Raising a lower bound a few operators at a time: two Si–C σ bonds and one Si–H σ bond of dimethylsilane with its C1–Si and Si–C3 bonds stretched to 2.45 Å

Dimethylsilane (C₂H₈Si, SMILES C[SiH2]C, with its heavy atoms numbered from the left), with its C1–Si and Si–C3 bonds stretched from 1.90 to 2.45 Å. Bond lengths in Å: Si–H8 1.47. We keep 6 electrons in 6 atom-centred combinations of RHF/6-31G* orbitals, and freeze the other 28. They are 1 = sp(Si→H8), 2 = s(H8), 3 = sp(C1→Si), 4 = sp(Si→C1), 5 = sp(Si→C3), 6 = sp(C3→Si).

Let a_p and b_p remove an up and a down electron from orbital p, and E_pq = a_p†a_q + b_p†b_q. Then H = Σ h_pq E_pq + ½ Σ (pq|rs) (E_pq E_rs − δ_qr E_ps) is defined by these rounded integrals, with h_pq = h_qp and (pq|rs) = (qp|rs) = (rs|pq). Any others are set to zero. That can drop small repulsion integrals, apart from their mean field, which we add to h. With that and the rounding, this H is only a model of the active space. Energies are in millihartree.
h11 = −1810, h22 = −1790, h33 = −1555, h44 = −1798, h55 = −1798, h66 = −1555, h12 = −322, h13 = −4, h14 = −112, h15 = −112, h16 = −4, h23 = −2, h24 = −2, h25 = −2, h26 = −2, h34 = −166, h35 = −7, h36 = −2, h45 = −83, h46 = −7, h56 = −166
(11|11) = 480, (11|22) = 399, (11|33) = 226, (11|44) = 371, (11|55) = 371, (11|66) = 226, (22|22) = 791, (22|33) = 180, (22|44) = 273, (22|55) = 273, (22|66) = 180, (33|33) = 660, (33|44) = 318, (33|55) = 219, (33|66) = 156, (44|44) = 454, (44|55) = 355, (44|66) = 219, (55|55) = 454, (55|66) = 318, (66|66) = 660
(12|12) = 15, (14|14) = 40, (15|15) = 40, (24|24) = 5, (25|25) = 5, (34|34) = 11, (45|45) = 34, (56|56) = 11
(11|12) = 25, (11|14) = 22, (11|15) = 22, (11|24) = −5, (11|25) = −5, (11|34) = −4, (11|35) = 3, (11|45) = −9, (11|46) = 3, (11|56) = −4, (22|12) = 15, (22|14) = 16, (22|15) = 16, (22|24) = −21, (22|25) = −21, (22|34) = −5, (22|35) = 3, (22|45) = −14, (22|46) = 3, (22|56) = −5, (33|12) = −5, (33|13) = −8, (33|14) = 18, (33|15) = −11, (33|24) = 4, (33|25) = 3, (33|35) = −8, (33|45) = 13, (33|56) = −3, (44|12) = −4, (44|13) = −3, (44|14) = 27, (44|15) = −7, (44|24) = 5, (44|25) = 5, (44|34) = 18, (44|45) = 21, (44|56) = −3, (55|12) = −4, (55|14) = −7, (55|15) = 27, (55|16) = −3, (55|24) = 5, (55|25) = 5, (55|34) = −3, (55|45) = 21, (55|56) = 18, (66|12) = −5, (66|14) = −11, (66|15) = 18, (66|16) = −8, (66|24) = 3, (66|25) = 4, (66|34) = −3, (66|45) = 13, (66|46) = −8
(12|14) = 4, (12|15) = 4, (12|24) = −3, (12|25) = −3, (12|45) = −6, (13|14) = −4, (13|45) = −3, (14|15) = −6, (14|24) = −4, (14|25) = −4, (14|34) = 4, (14|35) = −3, (14|56) = −4, (15|16) = −4, (15|24) = −4, (15|25) = −4, (15|34) = −4, (15|46) = −3, (15|56) = 4, (16|45) = −3, (24|45) = 4, (25|45) = 4, (34|45) = 3, (35|45) = −3, (45|46) = −3, (45|56) = 3

E₀ is the lowest energy of this finite-basis H for 6 electrons with total spin 0. ⟨H⟩ is linear in the moments γ_pq = ⟨E_pq⟩ and Γ(pq|rs) = ⟨E_pq E_rs⟩ − δ_qr γ_ps, the spin-free one- and two-electron reduced density matrices (RDMs). As H is real, we can take the state to be real, with γ_pq = γ_qp and Γ(pq|rs) = Γ(rs|pq) = Γ(qp|sr). Minimizing ⟨H⟩ over all values of the moments that meet a chosen set of necessary conditions is a semidefinite program, and gives a lower bound (the variational 2-RDM method, or bootstrap).

Our operators are the excitations E_pq, the triplet excitations M_pq = √6 b_p†a_q, the singlet pairs S_pq = b_q a_p + b_p a_q, the triplet pairs T_pq = √6 a_q a_p, the hole pairs S† and T†, and c_p = √2 a_p and c†. The square roots only clear fractions. Averaging a state over all directions of its spin leaves γ and Γ unchanged, so we always do so, for trial states too. Then γ and Γ determine the averages of our operators' products. Normal ordering gives
⟨E_pq†E_rs⟩ = δ_pr γ_qs + Γ(qp|rs)
⟨S_pq†S_rs⟩ = Γ(pr|qs) + Γ(ps|qr)
For holes, add 2δ_pq w_rs + 2δ_rs w_pq − δ_ps w_rq − δ_rq w_ps to each Γ(pq|rs), where w = δ − γ.

The N-representability conditions that we impose are:
- Sum rules, two for the number of electrons and one for the total spin: Σ γ_pp = 6, Σ_r Γ(pq|rr) = 5γ_pq and Σ_r Γ(pr|rq) = −γ_pq.
- Box bounds: 0 ≤ γ_pp ≤ 2, 0 ≤ Γ(pp|qq) ≤ 4, and any other γ is within ±1 and Γ within ±2.
- ⟨A†A⟩ ≥ 0 for each single operator A above.
- The square O†O has ⟨O†O⟩ ≥ 0 for every real combination O of the operators in a chosen basis, so that their moment matrix ⟨A†B⟩ is positive semidefinite. It has a block for each type of operator, and the constant 1 counts as type E. Complete blocks give the P (S, T), Q (S†, T†) and G (E, M) conditions.

This H is small enough to diagonalize, so we do that first. To make a trial state, we take the main kets of the exact lowest state, and optimize and round their amplitudes. This trial state, which we don't normalize, gives an upper bound. In its kets, pq creates the singlet pair a_p†b_q† + a_q†b_p†, and pp creates a_p†b_p†.
ψ = 50|12 34 56⟩ + 48|22 34 56⟩ + 42|12 33 56⟩ + 42|12 34 66⟩ + 39|22 33 56⟩ + 39|22 34 66⟩ + 36|11 34 56⟩ + 34|12 33 66⟩ + 31|11 33 56⟩ + 31|11 34 66⟩ + 30|22 33 66⟩ + 29|12 34 55⟩ + 29|12 44 56⟩ + 29|22 34 55⟩ + 28|22 44 56⟩ + 26|12 33 55⟩ + 26|12 44 66⟩ + 25|11 33 66⟩ + 25|22 33 55⟩ + 25|22 44 66⟩ + 20|11 34 55⟩ + 20|11 44 56⟩ + 19|11 33 55⟩ + 19|11 44 66⟩ + 16|12 44 55⟩ + 16|22 44 55⟩ + 11|11 44 55⟩ − 7|12 36 44⟩ − 7|12 36 55⟩ − 7|22 36 44⟩ − 7|22 36 55⟩ − 5|11 23 56⟩ − 5|11 23 66⟩ − 5|11 26 33⟩ − 5|11 26 34⟩ + 5|12 33 46⟩ + 5|12 35 66⟩ + 5|22 33 46⟩ + 5|22 35 66⟩ − 5|23 44 56⟩ − 5|23 44 66⟩ − 5|26 33 55⟩ − 5|26 34 55⟩ − 4|11 36 44⟩ − 4|11 36 55⟩ + 4|13 22 56⟩ + 4|13 22 66⟩ + 4|16 22 34⟩ − 3|11 23 55⟩ + 3|11 33 46⟩ + 3|11 35 66⟩ − 3|12 35 44⟩ − 3|12 46 55⟩ − 3|13 44 56⟩ − 3|13 44 66⟩ + 3|16 22 33⟩ − 3|16 33 55⟩ − 3|16 34 55⟩ − 3|22 35 44⟩ − 3|22 46 55⟩ + 3|24 33 56⟩ + 3|24 33 66⟩ + 3|25 33 66⟩ + 3|25 34 66⟩ − 2|11 24 56⟩ − 2|11 24 66⟩ − 2|11 25 33⟩ − 2|11 25 34⟩ − 2|11 26 44⟩ + 2|12 33 45⟩ + 2|12 45 66⟩ + 2|13 22 55⟩ + 2|14 22 56⟩ + 2|14 33 56⟩ + 2|15 22 34⟩ + 2|15 34 66⟩ + 2|22 33 45⟩ + 2|22 45 66⟩ − 2|23 44 55⟩ − 2|26 44 55⟩
Its energy is U ≈ −7279.654, and its correlation energy, counted from the determinant of its most occupied natural orbitals, is 51. The orbitals hold 0.89, 1.11, 1.12, 0.88, 0.88 and 1.12 electrons. By the gap we mean U minus the lower bound, and by a gain or loss a rise or fall of the lower bound. We also solve with complete blocks beforehand, and use that bound and E₀ to judge our progress and decide when to stop.

We start from 36 operators, and add 26 by a quick search that, after each solve, takes the candidate with the highest estimated gain per operator. That gives this basis:
Complete blocks: S, T
Block E: all but E11, E21, E31, E32, E35, E41, E42, E46, E51, E52, E53, E56, E61, E62 and E64
Block S†: S12†, S22†, S56†, S66†
The bound is then −7339.8.

At each step we look for single operators or small groups that would rule out the current minimizer, and shortlist them, mainly by cheap estimates that use ψ. We try each candidate by solving again, and keep the one that raises the bound most per operator. Those that we show or work through are picked afterwards: the winner, and a sample that favours large gains and violations. Choices are made before rounding, and ties or very near ties are broken arbitrarily. Gains, losses and computed bounds follow from the rounded gaps, so a very small gain or loss shows as zero. Moments, matrix entries, weights and other diagnostics are each rounded from unrounded values, so they can disagree in the last digits, or show as zero when small. Numbers are computed in floating point unless they are called proved. Proved bounds are rounded outwards, and the windows between them come from the printed numbers, as do percentages. By the minimizer we mean the optimal moments, taken near their analytic centre if they aren't unique.

In tables, O combines the new operators, and perhaps some already in the basis, so that its square has a negative average at the minimizer.

Steps 1 and 2, showing only what we keep:
step | gap | add | O | ⟨O†O⟩ | in ψ | gain
1 | 60.1 | E41 | E23 + 0.8 E13 + 0.8 E41 | −0.71 | 0.35 | 7.0
2 | 53.1 | E21 | E22 − 0.8 E14 − 0.8 E21 − 0.7 E24 − 0.4 E41 − 0.1 E12 | −0.072 | 0.16 | 5.6

The dual solution is a certificate: it writes ⟨H⟩ as the bound plus nonnegative terms, such as weighted squares. A term's slack is its value in ψ, so the slacks add up to the gap and show where the bound, or ψ, falls short. In a tight certificate, an operator's square can therefore have a large weight only if the operator nearly annihilates ψ. A certificate's split into squares isn't unique, so squares that we quote in different places can come from different splits. If a square averages to −v at the minimizer, forcing it up to zero should raise the bound by about kv²/2, where k is its stiffness. A new operator often gains more than that, since it allows other squares too. One extra solve gives the stiffness of every square: 1/k = gᵀ(∇²Φ)⁻¹g, where g is the gradient of that average with respect to the independent moments, and Φ = −μ Σ log det is the interior-point solver's barrier, summed over the blocks and scalar inequalities, at the central path's point with μ = gap/200.

Step 3. The gap is 47.5. We try 29 candidates, and show 8.
Terms with most slack, taking at most one from each block: the square of E33 + 0.86 E44 + 0.83 E55 − 3.25 + … with weight 116 has 8; the square of S15 + 0.94 S11 − 0.84 S45 + 0.8 S14 + … with weight 12 has 7.
(a) The minimizer has Γ(15|25) = −0.13 (0.00 in ψ; coefficient −8 in ⟨H⟩, counting every term with this moment) and Γ(15|15) = −0.11 (0.00 in ψ; coefficient 40 in ⟨H⟩). For A = E15, B = E25, C = E51 and D = E33,
⟨A†A⟩ = γ55 + Γ(15|51) = 0.482
⟨A†B⟩ = Γ(15|52) = −0.435, ⟨B†B⟩ = γ55 + Γ(25|52) = 0.459
⟨A†C⟩ = Γ(15|15) = −0.111, ⟨B†C⟩ = Γ(15|25) = −0.129, ⟨C†C⟩ = γ11 + Γ(15|51) = 0.46
⟨A†D⟩ = Γ(15|33) = 0.21, ⟨B†D⟩ = Γ(25|33) = 0.01, ⟨C†D⟩ = Γ(15|33) = 0.21, ⟨D†D⟩ = γ33 + Γ(33|33) = 1.53
So O = A + B + 0.6C − 0.2D has ⟨O†O⟩ = −0.13, against 0.22 in ψ.
Adding E51 would give the enlarged matrix the lowest eigenvalue −0.12, whose eigenvector's square has stiffness 190, which suggests a gain of 1.4. It gains 7.4.
(b) The minimizer has Γ(45|46) = −0.15 (0.00 in ψ; coefficient −6 in ⟨H⟩), Γ(45|54) = −0.48 (−0.38 in ψ; coefficient 34 in ⟨H⟩), Γ(45|64) = −0.45 (−0.41 in ψ; coefficient −6 in ⟨H⟩), γ44 = 0.89, γ55 = 0.92, Γ(45|45) = −0.08 and Γ(46|64) = −0.46. For O = E54 + E64 + 0.4 E45,
⟨O†O⟩ = [γ44 + Γ(45|54)] + [γ44 + Γ(46|64)] + 0.16[γ55 + Γ(45|54)] + 2Γ(45|64) + 0.8Γ(45|45) + 0.8Γ(45|46) = 0.410 + 0.430 + 0.070 − 0.900 − 0.064 − 0.120 = −0.174, against 0.17 in ψ.
Adding E64 would give eigenvalue −0.19 and stiffness 88, so we expect 1.6. It gains 2.5.
Gains from other candidates: E31 → 3.8; E42 → 4.1; S11† → 0.1; S15† → 0.6; S35† → 0.0; S55† → 0.9.
We keep E51, which moves an electron from sp(Si→H8) to sp(Si→C3).

Step 4. The gap is 40.1. We try 31 candidates, and show 10.
The off-diagonal moments that lower the minimizer's energy most, relative to ψ, are γ15 = 0.109 (0.077 in ψ; coefficient −224 in ⟨H⟩), γ14 = 0.108 (0.080 in ψ; coefficient −224 in ⟨H⟩) and Γ(14|14) = −0.09 (0.00 in ψ; coefficient 40 in ⟨H⟩).
The minimizer has Γ(25|25) = −0.07 (0.00 in ψ; coefficient 5 in ⟨H⟩) and Γ(15|25) = −0.08 (0.00 in ψ; coefficient −8 in ⟨H⟩). For A = S22†, B = S55†, C = S12† and D = S56†,
⟨A†A⟩ = 4 − 4γ22 + 2Γ(22|22) = 0.54
⟨A†B⟩ = 2Γ(25|25) = −0.14, ⟨B†B⟩ = 4 − 4γ55 + 2Γ(55|55) = 0.84
⟨A†C⟩ = −2γ12 + 2Γ(12|22) = −0.83, ⟨B†C⟩ = 2Γ(15|25) = −0.17, ⟨C†C⟩ = 2 − γ11 − γ22 + Γ(11|22) + Γ(12|21) = 1.27
⟨A†D⟩ = 2Γ(25|26) = 0.00, ⟨B†D⟩ = −2γ56 + 2Γ(55|56) = −1.08, ⟨C†D⟩ = Γ(15|26) + Γ(16|25) = 0.00, ⟨D†D⟩ = 2 − γ55 − γ66 + Γ(55|66) + Γ(56|65) = 1.41
So O = A + B + 0.7C + 0.7D has ⟨O†O⟩ = −0.50, against 0.056 in ψ.
Adding S55† would give eigenvalue −0.18 and stiffness 53, so we expect 0.9. It gains 0.7.
Other candidates:
add | lowest eigenvector of the enlarged matrix | eigenvalue −v | eigenvector's square in ψ | k | kv²/2 | gain
E31 | 0.5 E31 + 0.5 E41 + 0.4 E14 + 0.3 E24 + … | −0.13 | 0.033 | 180 | 1.5 | 4.2
E42 | 0.6 E41 − 0.5 E42 + 0.3 E22 + 0.3 E12 + … | −0.10 | 0.028 | 600 | 3.0 | 3.8
E52 | 0.5 E51 − 0.5 E52 + 0.4 E22 − 0.3 E33 + … | −0.069 | 0.030 | 640 | 1.5 | 2.4
E56 | 0.5 E66 + 0.4 E56 + 0.3 E23 − 0.3 E55 + … | −0.10 | 0.037 | 250 | 1.3 | 4.8
E61 | 0.6 E51 + 0.5 E61 + 0.3 E15 + 0.3 E25 + … | −0.11 | 0.034 | 220 | 1.3 | 3.2
E64 | 0.6 E64 + 0.5 E54 + 0.4 E45 + 0.2 E36 + … | −0.18 | 0.047 | 110 | 1.8 | 2.2
M43, M44 | 0.8 M43 − 0.6 M44 | −0.11 | 0.022 | 260 | 1.6 | 1.6
S33†, S44† | 0.6 S66† − 0.5 S33† + 0.4 S44† + 0.4 S56† + … | −0.36 | 0.014 | 17 | 1.1 | 1.1
S36† | 0.8 S66† + 0.4 S56† + 0.4 S22† − 0.2 S36† + … | −0.014 | 0.016 | 250 | <0.1 | 0.1
We keep E56, which moves an electron from sp(C3→Si) to sp(Si→C3).

Step 5. The gap is 35.3. We try 29 candidates, and show 14.
Terms with most slack: the square of E33 + 0.88 E66 + 0.86 E44 − 3.6 + … with weight 110 has 7; the square of S11 − 0.97 S12 + 0.89 S44 + 0.82 S55 + … with weight 13 has 3.6.
(a) The minimizer has Γ(45|45) = −0.12 (0.01 in ψ; coefficient 34 in ⟨H⟩) and Γ(35|45) = −0.12 (0.00 in ψ; coefficient −6 in ⟨H⟩). For A = S44†, B = S34† and C = S55†,
⟨A†A⟩ = 4 − 4γ44 + 2Γ(44|44) = 0.91
⟨A†B⟩ = −2γ34 + 2Γ(34|44) = −1.11, ⟨B†B⟩ = 2 − γ33 − γ44 + Γ(33|44) + Γ(34|43) = 1.38
⟨A†C⟩ = 2Γ(45|45) = −0.24, ⟨B†C⟩ = 2Γ(35|45) = −0.25, ⟨C†C⟩ = 4 − 4γ55 + 2Γ(55|55) = 0.90
So O = A + 0.8B + 0.4C has ⟨O†O⟩ = −0.19, against 0.20 in ψ.
Adding S34†, S44† and S55† would give eigenvalue −0.61 and stiffness 12, so we expect 2.2. They gain 2.9, and separately they gain 0.1, 0.9 and 1.1.
(b) The minimizer has Γ(14|24) = −0.11 (0.00 in ψ; coefficient −8 in ⟨H⟩) and Γ(14|14) = −0.07 (0.00 in ψ; coefficient 40 in ⟨H⟩). For A = E24, B = E31, C = E41 and D = E14,
⟨A†A⟩ = γ44 + Γ(24|42) = 0.44
⟨A†B⟩ = Γ(13|24) = −0.05, ⟨B†B⟩ = γ11 + Γ(13|31) = 0.40
⟨A†C⟩ = Γ(14|24) = −0.11, ⟨B†C⟩ = Γ(13|41) = −0.41, ⟨C†C⟩ = γ11 + Γ(14|41) = 0.49
⟨A†D⟩ = Γ(14|42) = −0.40, ⟨B†D⟩ = Γ(13|14) = −0.01, ⟨C†D⟩ = Γ(14|14) = −0.07, ⟨D†D⟩ = γ44 + Γ(14|41) = 0.49
So O = A + B + C + 0.8D has ⟨O†O⟩ = −0.26, against 0.12 in ψ.
Adding E31 would give eigenvalue −0.12 and stiffness 190, so we expect 1.4. It gains 3.4.
Gains from other candidates: E32 → 1.4; E42 → 2.7; E46 → 1.4; E52 → 2.4; E61 → 3.3; E64 → 2.2; M43 and M44 → 1.5; S23† → 0.3; S25† → 0.3; S34† → 0.1; S34† and S44† → 0.9; S44† and S55† → 2.6.
We keep E31, which moves an electron from sp(Si→H8) to sp(C1→Si). The operator E31 + 0.9 E41 puts an electron into the bonding combination of sp(C1→Si) and sp(Si→C1), φ3 + 0.9φ4 (where φ_p is orbital p), which already holds 1.93 electrons. So its square averages to only 0.063 in ψ, against 0.39 for E31 alone.

Step 6. The gap is 31.9. We try 29 candidates, and show 10.
(a) The minimizer has Γ(22|22) = 0.46 (0.53 in ψ) and Γ(25|25) = −0.09 (0.00 in ψ; coefficient 5 in ⟨H⟩). For A = S22†, B = S12† and C = S55†,
⟨A†A⟩ = 4 − 4γ22 + 2Γ(22|22) = 0.55
⟨A†B⟩ = −2γ12 + 2Γ(12|22) = −0.826, ⟨B†B⟩ = 2 − γ11 − γ22 + Γ(11|22) + Γ(12|21) = 1.25
⟨A†C⟩ = 2Γ(25|25) = −0.18, ⟨B†C⟩ = 2Γ(15|25) = −0.20, ⟨C†C⟩ = 4 − 4γ55 + 2Γ(55|55) = 0.90
So O = A + 0.7B + 0.3C has ⟨O†O⟩ = −0.10, against 0.087 in ψ.
Adding S55† would give eigenvalue −0.22 and stiffness 42, so we expect 1.0. It gains 1.2.
(b) The minimizer has Γ(15|25) = −0.10 (0.00 in ψ; coefficient −8 in ⟨H⟩) and Γ(15|15) = −0.06 (0.00 in ψ; coefficient 40 in ⟨H⟩). For A = E51, B = E61, C = E25 and D = E15,
⟨A†A⟩ = γ11 + Γ(15|51) = 0.46
⟨A†B⟩ = Γ(15|61) = −0.440, ⟨B†B⟩ = γ11 + Γ(16|61) = 0.38
⟨A†C⟩ = Γ(15|25) = −0.10, ⟨B†C⟩ = Γ(16|25) = −0.01, ⟨C†C⟩ = γ55 + Γ(25|52) = 0.47
⟨A†D⟩ = Γ(15|15) = −0.06, ⟨B†D⟩ = Γ(15|16) = 0.00, ⟨C†D⟩ = Γ(15|52) = −0.41, ⟨D†D⟩ = γ55 + Γ(15|51) = 0.47
So O = A + B + 0.7C + 0.6D has ⟨O†O⟩ = −0.21, against 0.10 in ψ.
Adding E61 would give eigenvalue −0.13 and stiffness 330, so we expect 2.8. It gains 3.5.
Gains from other candidates: E46 → 1.2; E52 → 2.5; E62 → 1.3; E64 → 1.7; M43 and M44 → 1.2; S33† → 0.3; S34† → 0.0; S45† → 0.2.
We keep E61, which moves an electron from sp(Si→H8) to sp(C3→Si). The operator E61 + 0.9 E51 puts an electron into the bonding combination of sp(C3→Si) and sp(Si→C3), φ6 + 0.9φ5, which already holds 1.93 electrons. So its square averages to only 0.062 in ψ, against 0.39 for E61 alone. The new certificate has E61 in the square of E33 + 0.9 E44 − 0.65 E51 − 0.57 E61 − 2.98 + …, with weight 29.

Step 7. The gap is 28.36. We try 29 candidates, and show 11.
Slack in each block or other part of the certificate, leaving out any that rounds to zero: E 13.6, S 12.2, S† 0.5, T 2.1.
(a) The minimizer has Γ(45|45) = −0.14 (0.01 in ψ; coefficient 34 in ⟨H⟩), Γ(45|46) = −0.12 (0.00 in ψ; coefficient −6 in ⟨H⟩), Γ(45|54) = −0.46 (−0.38 in ψ; coefficient 34 in ⟨H⟩), γ44 = 0.888, γ55 = 0.90, Γ(45|64) = −0.426 and Γ(46|64) = −0.46. For O = E54 + E64 + 0.5 E45,
⟨O†O⟩ = [γ44 + Γ(45|54)] + [γ44 + Γ(46|64)] + 0.25[γ55 + Γ(45|54)] + 2Γ(45|64) + Γ(45|45) + Γ(45|46) = 0.428 + 0.428 + 0.110 − 0.852 − 0.140 − 0.120 = −0.146, against 0.22 in ψ.
Adding E64 would give eigenvalue −0.16 and stiffness 86, so we expect 1.1. It gains 1.27.
(b) The minimizer has Γ(45|45) = −0.14 (0.01 in ψ; coefficient 34 in ⟨H⟩) and Γ(45|46) = −0.12 (0.00 in ψ; coefficient −6 in ⟨H⟩). For A = E45, B = E54, C = E64 and D = E35,
⟨A†A⟩ = γ55 + Γ(45|54) = 0.44
⟨A†B⟩ = Γ(45|45) = −0.14, ⟨B†B⟩ = γ44 + Γ(45|54) = 0.43
⟨A†C⟩ = Γ(45|46) = −0.12, ⟨B†C⟩ = Γ(45|64) = −0.43, ⟨C†C⟩ = γ44 + Γ(46|64) = 0.43
⟨A†D⟩ = Γ(35|54) = −0.42, ⟨B†D⟩ = Γ(35|45) = −0.12, ⟨C†D⟩ = Γ(35|46) = 0.00, ⟨D†D⟩ = γ55 + Γ(35|53) = 0.44
So O = A + B + 0.9C + 0.8D has ⟨O†O⟩ = −0.63, against 0.23 in ψ.
Adding E35 and E64 would give eigenvalue −0.26 and stiffness 61, so we expect 2.1. They gain 2.69, and separately they gain 1.31 and 1.27.
Gains from other candidates: E35 → 1.31; E42 → 1.02; E46 → 1.21; E53 → 1.21; M43 and M44 → 1.06; S24† → 0.15; S34† → 0.11; S34†, S44† and S55† → 1.74; S46† → 0.19.
We keep E35 and E64. The operator E35 + 0.9 E45 puts an electron into the bonding combination of sp(C1→Si) and sp(Si→C1), φ3 + 0.9φ4, which already holds 1.93 electrons. So its square averages to only 0.069 in ψ, against 0.39 for E35 alone. The new certificate has E35 in the square of E66 + 0.73 E35 + 0.43 E45 − 1.4 + …, with weight 13.

Step 8. The gap is 25.67. We try 29 candidates, and show 7.
Off the diagonal, the energy is lowered most by γ15 = 0.105 (0.077 in ψ; coefficient −224 in ⟨H⟩), γ14 = 0.105 (0.080 in ψ; coefficient −224 in ⟨H⟩), γ45 = 0.131 (0.113 in ψ; coefficient −166 in ⟨H⟩) and Γ(45|54) = −0.44 (−0.38 in ψ; coefficient 34 in ⟨H⟩).
add | eigenvector | −v | in ψ | k | kv²/2 | gain
E32 | 0.6 E32 − 0.3 E31 − 0.3 E14 − 0.3 E26 + … | −0.092 | 0.022 | 140 | 0.59 | 0.69
E46 | 0.5 E46 − 0.4 E45 + 0.3 E36 + 0.3 E22 + … | −0.048 | 0.027 | 650 | 0.75 | 1.83
E53 | 0.5 E53 − 0.4 E54 + 0.3 E13 + 0.3 E63 + … | −0.059 | 0.026 | 510 | 0.89 | 2.07
M43, M44 | 0.8 M43 − 0.6 M44 | −0.077 | 0.021 | 310 | 0.92 | 1.08
S33†, S34† | 0.6 S33† − 0.5 S22† + 0.4 S34† − 0.3 S12† + … | −0.18 | 0.005 | 15 | 0.24 | 2.09
S34† | 0.8 S22† + 0.5 S12† + 0.3 S66† − 0.1 S34† + … | −0.029 | 0.034 | 240 | 0.10 | 0.25
S55† | 0.7 S56† + 0.5 S66† + 0.5 S55† + 0.2 S22† + … | −0.044 | 0.010 | 430 | 0.42 | 0.93
We keep E53, which moves an electron from sp(C1→Si) to sp(Si→C3). The operator E53 − 1.1 E54 takes an electron from the antibonding combination of sp(C1→Si) and sp(Si→C1), φ3 − 1.1φ4, which holds only 0.07 electrons. So its square averages to only 0.10 in ψ, against 0.62 for E53 alone. The new certificate has E53 in the square of E54 + 0.89 E55 − 0.68 E53 − 3.22 + …, with weight 19.

Step 9. The gap is 23.60. We try 28 candidates, and show 11.
(a) The minimizer has Γ(23|24) = 0.07 (0.00 in ψ; coefficient 0 in ⟨H⟩) and Γ(13|24) = 0.06 (0.00 in ψ; coefficient 0 in ⟨H⟩). For A = E41, B = E42, C = E13 and D = E23,
⟨A†A⟩ = γ11 + Γ(14|41) = 0.480
⟨A†B⟩ = γ12 + Γ(14|42) = 0.538, ⟨B†B⟩ = γ22 + Γ(24|42) = 0.636
⟨A†C⟩ = Γ(13|14) = −0.034, ⟨B†C⟩ = Γ(13|24) = 0.055, ⟨C†C⟩ = γ33 + Γ(13|31) = 0.63
⟨A†D⟩ = Γ(14|23) = 0.042, ⟨B†D⟩ = Γ(23|24) = 0.069, ⟨C†D⟩ = Γ(13|32) = −0.531, ⟨D†D⟩ = γ33 + Γ(23|32) = 0.49
So O = A − B + 0.9C + 0.9D has ⟨O†O⟩ = −0.12, against 0.064 in ψ.
Adding E42 would give eigenvalue −0.074 and stiffness 260, so we expect 0.71. It gains 1.70.
(b) The minimizer has Γ(22|22) = 0.48 (0.53 in ψ) and Γ(23|26) = 0.05 (0.00 in ψ; coefficient 0 in ⟨H⟩). For A = S22†, B = S12† and C = S36†,
⟨A†A⟩ = 4 − 4γ22 + 2Γ(22|22) = 0.549
⟨A†B⟩ = −2γ12 + 2Γ(12|22) = −0.824, ⟨B†B⟩ = 2 − γ11 − γ22 + Γ(11|22) + Γ(12|21) = 1.24
⟨A†C⟩ = 2Γ(23|26) = 0.100, ⟨B†C⟩ = Γ(13|26) + Γ(16|23) = 0.07, ⟨C†C⟩ = 2 − γ33 − γ66 + Γ(33|66) + Γ(36|63) = 0.35
So O = A + 0.7B − 0.4C has ⟨O†O⟩ = −0.060, against 0.068 in ψ.
Adding S36† would give eigenvalue −0.041 and stiffness 140, so we expect 0.12. It gains 0.26.
Gains from other candidates: E32 → 0.94; E46 → 0.84; M34, M43 and M44 → 2.55; M43 and M44 → 1.11; S11† → 0.30; S14† → 0.17; S33† and S34† → 2.01; S46† → 0.11; S55† → 0.58.
We keep E42, which moves an electron from s(H8) to sp(Si→C1). The operator E42 − 1.1 E41 takes an electron from the antibonding combination of s(H8) and sp(Si→H8), φ2 − 1.1φ1, which holds only 0.03 electrons. So its square averages to only 0.037 in ψ, against 0.62 for E42 alone. The new certificate has E42 in the square of E66 − 0.73 E41 + 0.52 E42 − 0.4 E22 − 1.61 + …, with weight 34, and its cross terms with E42 supply −14 of the coefficient −42 of Γ(22|24) in ⟨H⟩.

Step 10. The gap is 21.90. We try 28 candidates, and show 9.
(a) The minimizer has Γ(36|36) = −0.022 (0.001 in ψ; coefficient 0 in ⟨H⟩) and Γ(33|33) = 0.431 (0.456 in ψ). For A = S33†, B = S66†, C = S34† and D = S56†,
⟨A†A⟩ = 4 − 4γ33 + 2Γ(33|33) = 0.37
⟨A†B⟩ = 2Γ(36|36) = −0.045, ⟨B†B⟩ = 4 − 4γ66 + 2Γ(66|66) = 0.43
⟨A†C⟩ = −2γ34 + 2Γ(33|34) = −0.76, ⟨B†C⟩ = 2Γ(36|46) = −0.02, ⟨C†C⟩ = 2 − γ33 − γ44 + Γ(33|44) + Γ(34|43) = 1.36
⟨A†D⟩ = 2Γ(35|36) = −0.05, ⟨B†D⟩ = −2γ56 + 2Γ(56|66) = −0.76, ⟨C†D⟩ = Γ(35|46) + Γ(36|45) = −0.01, ⟨D†D⟩ = 2 − γ55 − γ66 + Γ(55|66) + Γ(56|65) = 1.33
So O = A + 0.7B + 0.5C + 0.4D has ⟨O†O⟩ = −0.17, against 0.016 in ψ.
Adding S33† and S34† would give eigenvalue −0.10 and stiffness 38, so we expect 0.19. They gain 1.89, and separately they gain 0.16 and 0.03.
(b) The minimizer has Γ(22|22) = 0.48 (0.53 in ψ). For A = S22†, B = S12† and C = S44†,
⟨A†A⟩ = 4 − 4γ22 + 2Γ(22|22) = 0.5511
⟨A†B⟩ = −2γ12 + 2Γ(12|22) = −0.8256, ⟨B†B⟩ = 2 − γ11 − γ22 + Γ(11|22) + Γ(12|21) = 1.241
⟨A†C⟩ = 2Γ(24|24) = −0.057, ⟨B†C⟩ = 2Γ(14|24) = −0.034, ⟨C†C⟩ = 4 − 4γ44 + 2Γ(44|44) = 0.92
So O = A + 0.67B + 0.1C has ⟨O†O⟩ = −0.0049, against 0.016 in ψ.
Adding S44† would give eigenvalue −0.0047 and stiffness 6200, so we expect 0.07. It gains 0.16.
Gains from other candidates: E32 → 0.44; E52 → 0.80; M34, M43 and M44 → 2.55; S11† → 0.43; S33† → 0.16; S36† → 0.12; S55† → 0.75.
We keep S33† and S34†. To see why S33† and S34† go together, note that S33†|12 44 56⟩ = −S34†|12 34 56⟩. These kets have amplitudes 29 and 50 in ψ, so they cancel in S33† + 0.58 S34†. Its square averages to 0.0040 in ψ, against 0.45 for S33† alone. The new certificate has S34† in the square of S33† + 0.57 S34† + …, with weight 56, and its cross terms with S34† supply −127 of the coefficient −332 of γ34 in ⟨H⟩.

Step 11. The gap is 20.01. We try 26 candidates, and show 6.
Slack by part: E 11.0, S 6.4, S† 1.0, T 1.6.
add | eigenvector | −v | in ψ | k | kv²/2 | gain
E52 | 0.5 E52 − 0.5 E51 − 0.3 E41 + 0.3 E42 + … | −0.034 | 0.017 | 1000 | 0.58 | 0.94
E62 | 0.5 E62 − 0.3 E61 − 0.3 E34 − 0.3 E44 + … | −0.027 | 0.019 | 530 | 0.19 | 0.34
M55, M56 | 0.8 M56 − 0.6 M55 | −0.069 | 0.020 | 250 | 0.60 | 0.63
S26† | 0.7 S22† + 0.5 S33† + 0.4 S12† − 0.1 S26† + … | −0.0035 | 0.0088 | 5800 | 0.04 | 0.11
S44† | 0.6 S34† + 0.5 S44† + 0.3 S22† + 0.3 S33† + … | −0.055 | 0.011 | 230 | 0.35 | 0.92
S55† | 0.6 S56† + 0.5 S55† + 0.4 S66† + 0.3 S33† + … | −0.060 | 0.0088 | 240 | 0.43 | 1.08
We keep S55†, which puts a singlet pair into sp(Si→C3).

Step 12. The gap is 18.93. We try 24 candidates, and show 8.
Off the diagonal, the energy is lowered most by γ14 = 0.106 (0.080 in ψ; coefficient −224 in ⟨H⟩), γ15 = 0.102 (0.077 in ψ; coefficient −224 in ⟨H⟩), Γ(45|54) = −0.47 (−0.38 in ψ; coefficient 34 in ⟨H⟩) and Γ(14|41) = −0.43 (−0.39 in ψ; coefficient 40 in ⟨H⟩).
add | eigenvector | −v | in ψ | k | kv²/2 | gain
E46 | 0.5 E46 + 0.5 E26 + 0.4 E16 − 0.3 E45 + … | −0.054 | 0.024 | 350 | 0.51 | 0.69
E52 | 0.5 E52 − 0.5 E51 + 0.3 E42 − 0.3 E41 + … | −0.031 | 0.016 | 1200 | 0.58 | 0.93
E62 | 0.6 E62 − 0.4 E61 − 0.3 E54 + 0.3 E33 + … | −0.031 | 0.018 | 410 | 0.20 | 0.33
M34, M43, M44 | 0.7 M44 − 0.7 M43 + 0.3 M34 | −0.070 | 0.014 | 290 | 0.71 | 0.95
S11†, S44†, S45† | 0.5 S34† + 0.5 S44† + 0.4 S12† + 0.3 S55† + … | −0.071 | 0.020 | 300 | 0.76 | 1.91
S24† | 0.7 S66† + 0.6 S56† + 0.3 S22† + 0.06 S24† + … | −0.0018 | 0.0050 | 7800 | 0.01 | 0.04
S44† | 0.6 S34† + 0.5 S44† + 0.4 S33† + 0.4 S22† + … | −0.044 | 0.014 | 410 | 0.40 | 0.89
S45† | 0.7 S22† + 0.5 S12† − 0.4 S55† − 0.2 S45† + … | −0.0072 | 0.014 | 1200 | 0.03 | 0.06
We keep E52, which moves an electron from s(H8) to sp(Si→C3). Note that E51|12 34 56⟩ = E52|22 34 56⟩. These kets have amplitudes 50 and 48 in ψ, so they cancel in E51 − E52. Its square averages to 0.040 in ψ, against 0.50 for E51 alone. The new certificate has E52 in the square of E51 − 0.96 E44 − 0.74 E52 + 2.12 + …, with weight 13.

Steps 13 to 15, showing only what we keep:
step | gap | add | O | ⟨O†O⟩ | in ψ | gain
13 | 18.00 | E46 | E26 − 0.9 E45 + 0.8 E16 + 0.8 E46 + 0.2 E56 | −0.11 | 0.093 | 1.10
14 | 16.90 | S44† | S34† + 0.8 S33† + 0.7 S44† | −0.089 | 0.017 | 1.09
15 | 15.81 | S11† | S12† + 0.8 S22† + 0.5 S11† | −0.025 | 0.0059 | 0.76

Step 16. The gap is 15.05. We try 29 candidates, and show 7.
Gains from some candidates: E32 → 0.17; E62 → 0.17; M34, M44 and M65 → 0.32; M34, M55 and M65 → 0.32; S24† → 0.21; S25† → 0.21; S45† → 0.17.
A larger group can help where its members can't. So when progress is slow, we may also add many of a block's operators at once, and repeatedly drop those that the certificate needs least. Of the groups along the way that are small enough for one step (never over 14) and keep over 15% of the gain that the pruning starts with, we take the one that gains most per operator. Blocks that are hardly violated or lack fewer than four operators are left out. A dash means that the operators added gain too little to be worth pruning, or that pruning left no such group.
block | lowest eigenvalue if complete | missing operators | gain from all | group left by pruning | its gain | per operator
M | −0.28 | 36 | 6.10 | M12, M14, M22, M33, M42, M43, M52, M53, M55, M56, M66 | 2.75 | 0.25
S† | −0.039 | 12 | 2.00 | S14†, S15†, S24†, S25†, S45† | 1.22 | 0.24
T† | −0.027 | 15 | 1.13 | T12†, T13†, T16†, T24†, T25†, T34†, T35†, T36†, T46†, T56† | 0.80 | 0.080
We keep M12, M14, M22, M33, M42, M43, M52, M53, M55, M56 and M66.

With 28 operators added, the bound is −7291.95 and the gap is 12.30. We stop here to keep the program small.

To judge what completing one block would gain, we can add up kv²/2 over the negative eigenvectors that it would have at the last minimizer:
block | lowest eigenvalue | Σ kv²/2 | gain
E | −0.037 | 0.40 | 0.60
M | −0.088 | 1.6 | 3.35
S† | −0.059 | 1.1 | 1.72
T† | −0.030 | 0.38 | 0.74
Completing every block, which gives all of P, Q and G, would leave a gap of 7.70. Adding the T1 and T2 conditions as well, ⟨O†O + OO†⟩ ≥ 0 for every cubic O, would leave 3.55.

To see which of the first 15 choices still matter, we take each out of the final basis in turn:
operators | gain when added | loss if removed now
E41 | 7.0 | 5.76
E21 | 5.6 | 1.66
E51 | 7.4 | 7.19
E56 | 4.8 | 1.82
E31 | 3.4 | 0.41
E61 | 3.5 | 0.43
E35, E64 | 2.69 | 1.42
E53 | 2.07 | 0.98
E42 | 1.70 | 0.82
S33†, S34† | 1.89 | 2.90
S55† | 1.08 | 0.36
E52 | 0.93 | 1.11
E46 | 1.10 | 0.62
S44† | 1.09 | 0.73
S11† | 0.76 | 1.06

The sum-of-squares certificate for the conditions that we chose, rounded to rational numbers and verified in exact arithmetic, proves E₀ ≥ −7291.96. These are some of its main squares:
weight | operator | slack
280 | E66 + 0.37 E55 + 0.31 E33 − 2.12 + … | 0.5
235 | E22 − 0.44 E21 + 0.37 E12 − 1.59 + … | 0.4
178 | E33 − 0.3 E34 + 0.25 E43 − 1.26 + … | 0.5
80 | S22† + 0.89 S12† + 0.21 S11† + 0.03 S44† + … | 0.4
32 | M55 − 0.56 M56 + 0.55 M66 − 0.11 M53 + … | 0.7
31 | M12 + 0.91 M22 + 0.14 M43 + 0.13 M42 + … | 0.6

With the trial state, we have proved −7291.96 ≤ E₀ ≤ −7279.65, a window of 12.31, or 24% of ψ's correlation energy. Our earlier diagonalization gave E₀ ≈ −7283.17, so the lower bound is off by 8.79 and the upper by 3.52.